Weighted cluster bounds for the t–J model on the two-leg ladder at n = 1/3

Spin-½ electrons move on an infinite one-dimensional lattice with sites A and B in each cell, and the operators c are projected so that no site is doubly occupied. Each cell's bonds, with the far end's cell offset in brackets, are of two types:
  α (legs): A–A(1), B–B(1), with t = 1, J = 0.4
  β (rungs): A–B, with t = 0.7, J = 0.2
Each site has three bonds.

  H = Σ_bonds [−t T_ij + J(S_i·S_j − (1/4) n_i n_j)],

with T_ij = Σ_σ (c†_iσ c_jσ + h.c.), n_i = n_i↑ + n_i↓ and S_i the spin at i. There are n = 1/3 electrons per site, or 2/3 per cell, and e is the ground-state energy per site. How well do clusters of 2 to 10 sites bound e from below?

Bounds are rounded outwards (lower ones down, upper ones up), and a tiny safety margin can shift even round values. Unless stated otherwise, gaps and percentages come from the printed numbers.

Single bonds. Sharing each site's terms equally among its bonds writes H − μ Σ n_i, with μ = −3, as a sum of two-site operators h.
  α, 2 per cell: h = −T_12 + 0.4 S_1·S_2 − 0.1 n_1 n_2 + (n_1 + n_2). With N = 0 to 2 electrons the lowest levels are 0, 0 and 1.6.
  β, 1 per cell: h = −0.7 T_12 + 0.2 S_1·S_2 − 0.05 n_1 n_2 + (n_1 + n_2). The levels are 0, 0.3 and 1.8.
A cell has ⟨Σ n_i⟩ = 2/3, so e ≥ [2 × (0) + 0 − 3 × 2/3]/2 = −1.0000.

Upper bounds come from trial states. Uncorrelated sites, filled at random, have energy −1/72. A Fermi sea with one fixed spin direction on each site (a net spin of 0.17 per site) gives e ≤ −0.5969. Matrix-product states of bond dimension 16, 40 and 100 give e ≤ −0.6667, −0.6718 and −0.6729. A gap is the distance from a lower bound to −0.6729, relative to the energy −1/72 + 0.6729 ≈ 0.6590 gained over the uncorrelated sites.

Anderson's clusters. Averaging a ground state over the lattice's symmetries keeps its energy and gives equivalent terms equal means. All sites are equivalent. So if a cluster operator h has the same total coefficient, for each type of term, as one cell of H − μ Σ n_i, then 2e − (2/3)μ = ⟨h⟩, which is at least the lowest level λ of h over all sectors of particle number and Sᶻ. Each bound has its own best μ, and a cluster's means refer to a mixture of the lowest states of h with the right density. The table gives the lower bound on e when each total is shared equally, and when the shares are optimized. Sites are named by position, so B1 is site B of cell 1.
row | sites | shape | bonds | largest sector | equal weights | optimized | gap | seconds
(a) | A0 B0 A1 | path | 1α 1β | 6 | −1.0595 | −0.9001 | 34% | <0.1
(b) | A0 B0 A1 B1 | 4-ring | 2α 2β | 12 | −0.8149 | −0.8149 | 22% | <0.1
(c) | A0 A1 B1 A2 | star | 2α 1β | 12 | −0.8562 | −0.7954 | 19% | <0.1
(d) | A0 B0 A1 B1 A2 | 4-ring, one dangling site | 3α 2β | 30 | −0.8063 | −0.7807 | 16% | 0.1
(e) | A0 B0 A1 B1 A2 B2 | two 4-rings | 4α 3β | 90 | −0.8048 | −0.7768 | 16% | 0.1
(f) | A0 B0 A1 B1 A2 B2 A3 | two 4-rings, one dangling site | 5α 3β | 210 | −0.7606 | −0.7346 | 9.4% | 0.6
(g) | A0 B0 A1 B1 A2 B2 A3 B3 | three 4-rings | 6α 4β | 560 | −0.7267 | −0.7098 | 5.6% | 0.6
(h) | A0 B0 A1 B1 A2 B2 A3 B3 A4 | three 4-rings, one dangling site | 7α 4β | 1680 | −0.7347 | −0.7062 | 5.1% | 3
(i) | A0 B0 A1 B1 A2 B2 A3 B3 A4 B4 | four 4-rings | 8α 5β | 4200 | −0.7179 | −0.6983 | 3.9% | 4
With equal weights (h) loses to some smaller cluster. Optimized, (g) with 8 sites beats every equal-weight row. At equal size, optimized (c) beats (b) despite having fewer bonds.

Number the sites as listed, from 1. Row (a) has bonds α 13, β 12. Its optimized weights, at μ = −1.44, round to
  h = −2 T_13 − 0.7 T_12 + 0.8 S_1·S_3 + 0.2 S_1·S_2 − 0.2 n_1 n_3 − 0.05 n_1 n_2 + 1.86 n_1 − 0.14 n_2 + 1.16 n_3.
With 0, 1, 2, … electrons the lowest levels are about 0.00, −0.840, −0.837, 2.02. The proved minimum gives e ≥ [−0.8401 − 1.44 × 2/3]/2 ≥ −0.9001.

Row (d) has bonds α 13 24 35, β 12 34. Its optimized weights, at μ = −1.7, round to
  h = −0.68 T_13 − 0.56 T_24 − 0.76 T_35 − 0.12 T_12 − 0.58 T_34 + 0.11 S_1·S_3 + 0.37 S_2·S_4 + 0.32 S_3·S_5 + 0.2 S_3·S_4 + 0.15 n_1 n_3 − 0.21 n_2 n_4 − 0.14 n_3 n_5 + 0.1 n_1 n_2 − 0.15 n_3 n_4 + 0.37 n_1 + 0.5 n_2 + 1.29 n_3 + 0.77 n_4 + 0.47 n_5.
The levels are about 0.00, −0.428, −0.428, 0.05, 0.80, 2.61. The proved minimum gives e ≥ [−0.4282 − 1.7 × 2/3]/2 ≥ −0.7808. A separate certificate, not shown, has less rounded coefficients, and its own minimum over all particle numbers gives −0.7807.

Row (e) has bonds α 13 24 35 46, β 12 34 56. Its optimized weights, at μ = −0.91, round to
  h = −2(T_13 + T_24 + T_35 + T_46)/4 − 0.7 T_34 + 0.8(S_1·S_3 + S_2·S_4 + S_3·S_5 + S_4·S_6)/4 − 0.03(S_1·S_2 + S_5·S_6)/2 + 0.23 S_3·S_4 − 0.2(n_1 n_3 + n_2 n_4 + n_3 n_5 + n_4 n_6)/4 + 0.21(n_1 n_2 + n_5 n_6)/2 − 0.26 n_3 n_4 + 0.11(n_1 + n_2 + n_5 + n_6)/4 + 1.71(n_3 + n_4)/2.
The levels are about 0.00, −0.62, −0.947, −0.943, −0.84, −0.14, 1.14. The proved minimum gives e ≥ [−0.9469 − 0.91 × 2/3]/2 ≥ −0.7768.

Row (g) has bonds α 13 24 35 46 57 68, β 12 34 56 78. In its certificate, at μ = −1.05, h is the sum over rows of the coefficient times the average of the operators.
operators | equal share | mean at equal shares (uncertified) | optimized coefficient, rounded
T_ij on α bonds, total −2:
  T_13, T_24, T_57, T_68 | 2/3 | 0.55 | −1.11
  T_35, T_46 | 1/3 | 0.53 | −0.89
T_ij on β bonds, total −0.7:
  T_12, T_78 | 1/2 | 0.46 | −0.01
  T_34, T_56 | 1/2 | 0.46 | −0.69
S_i·S_j on α bonds, total 0.8:
  S_1·S_3, S_2·S_4, S_5·S_7, S_6·S_8 | 2/3 | −0.01 | 0.69
  S_3·S_5, S_4·S_6 | 1/3 | −0.01 | 0.11
n_i n_j on α bonds, total −0.2:
  n_1 n_3, n_2 n_4, n_5 n_7, n_6 n_8 | 2/3 | 0.04 | −0.11
  n_3 n_5, n_4 n_6 | 1/3 | 0.08 | −0.09
S_i·S_j on β bonds, total 0.2:
  S_1·S_2, S_7·S_8 | 1/2 | −0.03 | 0.03
  S_3·S_4, S_5·S_6 | 1/2 | −0.08 | 0.17
n_i n_j on β bonds, total −0.05:
  n_1 n_2, n_7 n_8 | 1/2 | 0.04 | 0.1
  n_3 n_4, n_5 n_6 | 1/2 | 0.12 | −0.15
n_i, total 2.1:
  n_1, n_2, n_7, n_8 | 1/2 | 0.29 | 0.26
  n_3, n_4, n_5, n_6 | 1/2 | 0.38 | 1.84
The levels are about 0.00, −0.47, −0.719, −0.720, −0.709, −0.53, −0.23, 0.41, 1.32. The proved minimum gives e ≥ [−0.7200 − 1.05 × 2/3]/2 = −0.7100. A separate certificate with less rounded coefficients gives −0.7098. Equal weights let ⟨n_3⟩ exceed ⟨n_1⟩ by 0.09, and the optimum brings both to about 0.33.

Reweighting (g) gains 0.0169, or 31% of its gap at equal weights. By the unrounded bounds of separate runs, reweighting only n_i n_j gives 68% of that gain, only S_i·S_j gives 47%, only n_i gives 37% and only T_ij gives 1%. Reweighting all but n_i n_j gives over 99%, all but S_i·S_j gives 99%, all but n_i gives 77% and all but T_ij gives 72%.

The gap 0.0369 of (g) splits among the terms of H by the difference of their uncertified means:
term | coefficient per site | mean in the bound | in the best trial state | part of the gap
T_ij on α bonds | −1 | 0.5220 | 0.4823 | 0.0397
T_ij on β bonds | −0.35 | 0.4798 | 0.4869 | −0.0025
S_i·S_j on α bonds | 0.4 | −0.0193 | −0.0175 | 0.0007
n_i n_j on α bonds | −0.1 | 0.0529 | 0.0617 | −0.0009
S_i·S_j on β bonds | 0.1 | −0.0508 | −0.0527 | −0.0002
n_i n_j on β bonds | −0.025 | 0.0722 | 0.0726 | −0.00001
These approximate parts add up to 0.0368.

Result: −0.6983 ≤ e ≤ −0.6729, a gap of 3.9%. The lower bound comes from row (i), by a separate certificate that is not shown. The best mean-field energy found, −0.5969, is too high by 0.0760 to 0.1014.